A waveguide of width 4 with two bulges

x | 0 | 2 | 5 | 7 | 10 | 12 | 14 | 16 | 17 | 20 | 22
ceiling | 4 | 6 | 8 | 8 | 6 | 3 | 5 | 8 | 8 | 6 | 4
floor | 0 | 0 | 0 | 0 | 0 | 0 | 0 | 0 | 0 | 0 | 0

Two hard walls run straight between these heights, and level beyond them. Bound the eigenvalues λₙ of −∇² below the continuum.

Bounds are rounded outwards (lower ones down, upper ones up), and all levels with the potential V are rounded down. Gaps and percentages come from the printed numbers, and those over 300% keep two significant digits.

The continuum's edge is π²/16 = 0.6168503. A cross-section of width w costs at least V = π²/w², so the lowest level of −f″ + Vf is a lower bound. Trial states f(x) times the local transverse ground state instead see W = V + (π²(a² + ab + b²)/3 + (a − b)²/4)/w², where a and b are the floor's and ceiling's slopes. So every level of −f″ + Wf is an upper bound (Born–Huang).

x | w | a, b | Ww²
0 to 2 | 4 to 6 | 0, 1 | 4π²/3 + 1/4 = 13.41
2 to 5 | 6 to 8 | 0, 2/3 | 31π²/27 + 1/9 = 11.44
5 to 7 | 8 | 0, 0 | π² = 9.870
7 to 10 | 8 to 6 | 0, −2/3 | 31π²/27 + 1/9 = 11.44
10 to 12 | 6 to 3 | 0, −3/2 | 7π²/4 + 9/16 = 17.83
12 to 14 | 3 to 5 | 0, 1 | 4π²/3 + 1/4 = 13.41
14 to 16 | 5 to 8 | 0, 3/2 | 7π²/4 + 9/16 = 17.83
16 to 17 | 8 | 0, 0 | π² = 9.870
17 to 20 | 8 to 6 | 0, −2/3 | 31π²/27 + 1/9 = 11.44
20 to 22 | 6 to 4 | 0, −1 | 4π²/3 + 1/4 = 13.41

At the energy edge − κ², the solution that decays on the left starts with f′/f = κ. By Sturm, a level lies lower exactly if f has a node or ends with f′/f < −κ. In unit steps, integrate with each step's least V at κ = 0.63, and with its largest W at κ = 0.56. The integration carries unrounded values.

to x | w there | least V | f′/f | largest W | f′/f
1 | 5 | 0.395 | 0.498 | 0.838 | 0.688
2 | 6 | 0.274 | 0.370 | 0.536 | 0.552
3 | 20/3 | 0.222 | 0.272 | 0.318 | 0.366
4 | 22/3 | 0.184 | 0.184 | 0.257 | 0.233
5 | 8 | 0.154 | 0.098 | 0.213 | 0.112
6 | 8 | 0.154 | 0.028 | 0.154 | −0.040
7 | 8 | 0.154 | −0.038 | 0.154 | −0.205
8 | 22/3 | 0.154 | −0.109 | 0.213 | −0.379
9 | 20/3 | 0.184 | −0.164 | 0.257 | −0.691
10 | 6 | 0.222 | −0.194 | 0.318 | −2.168
11 | 9/2 | 0.274 | −0.174 | 0.881 | node
12 | 3 | 0.487 | 0.086 | 1.982 | –
13 | 4 | 0.617 | 0.407 | 1.490 | –
14 | 5 | 0.395 | 0.413 | 0.838 | –
15 | 13/2 | 0.234 | 0.302 | 0.713 | –
16 | 8 | 0.154 | 0.180 | 0.422 | –
17 | 8 | 0.154 | 0.095 | 0.154 | –
18 | 22/3 | 0.154 | 0.025 | 0.213 | –
19 | 20/3 | 0.184 | −0.011 | 0.257 | –
20 | 6 | 0.222 | −0.009 | 0.318 | –
21 | 5 | 0.274 | 0.044 | 0.536 | –
22 | 4 | 0.395 | 0.201 | 0.838 | –

The first ends above −0.63 with no node, so no level is below 0.2199. The second has a node, so λ₁ ≤ 0.3033. These and finer steps give these levels, where with V only the first is a bound:

step | levels with V | with W
1 | 0.2291, 0.2660, 0.4072, 0.5076, 0.61293 | 0.2937, 0.3962, 0.5718
1/4 | 0.2412, 0.2847, 0.4390, 0.5446 | 0.2781, 0.3633, 0.5330
1/32 | 0.2449, 0.2909, 0.4486, 0.5564 | 0.2742, 0.3553, 0.5228

Cutting off a lead 1.5 widths down with a Robin wall of coefficient κ leaves a tail that costs at least its threshold minus κ². So λₙ is at least the smaller of that and the cut region's n-th level, which finite elements bound by Lehmann–Goerisch. The same functions, with tails that decay at the rate κ, give upper bounds. Binding is the edge minus the upper bound.

n | κ | lower | upper | binding/edge | gap/binding
1 | 0.5904 | 0.268090 | 0.268092 | 56.5% | 0.00057%
2 | 0.5313 | 0.334461 | 0.334462 | 45.8% | 0.00035%
3 | 0.3366 | 0.503491 | 0.503495 | 18.4% | 0.0035%
4 | 0.07784 | 0.6107815 | 0.6107871 | 0.98% | 0.092%

Neumann cuts at x = 0 and 22 leave level 5 at or above 0.6877, so exactly four levels lie below the edge. Of the binding energies of the first four, in steps of 1/32, V gives 107%, 115%, 148% and 1000%, and W gives 98%, 93%, 83% and nothing.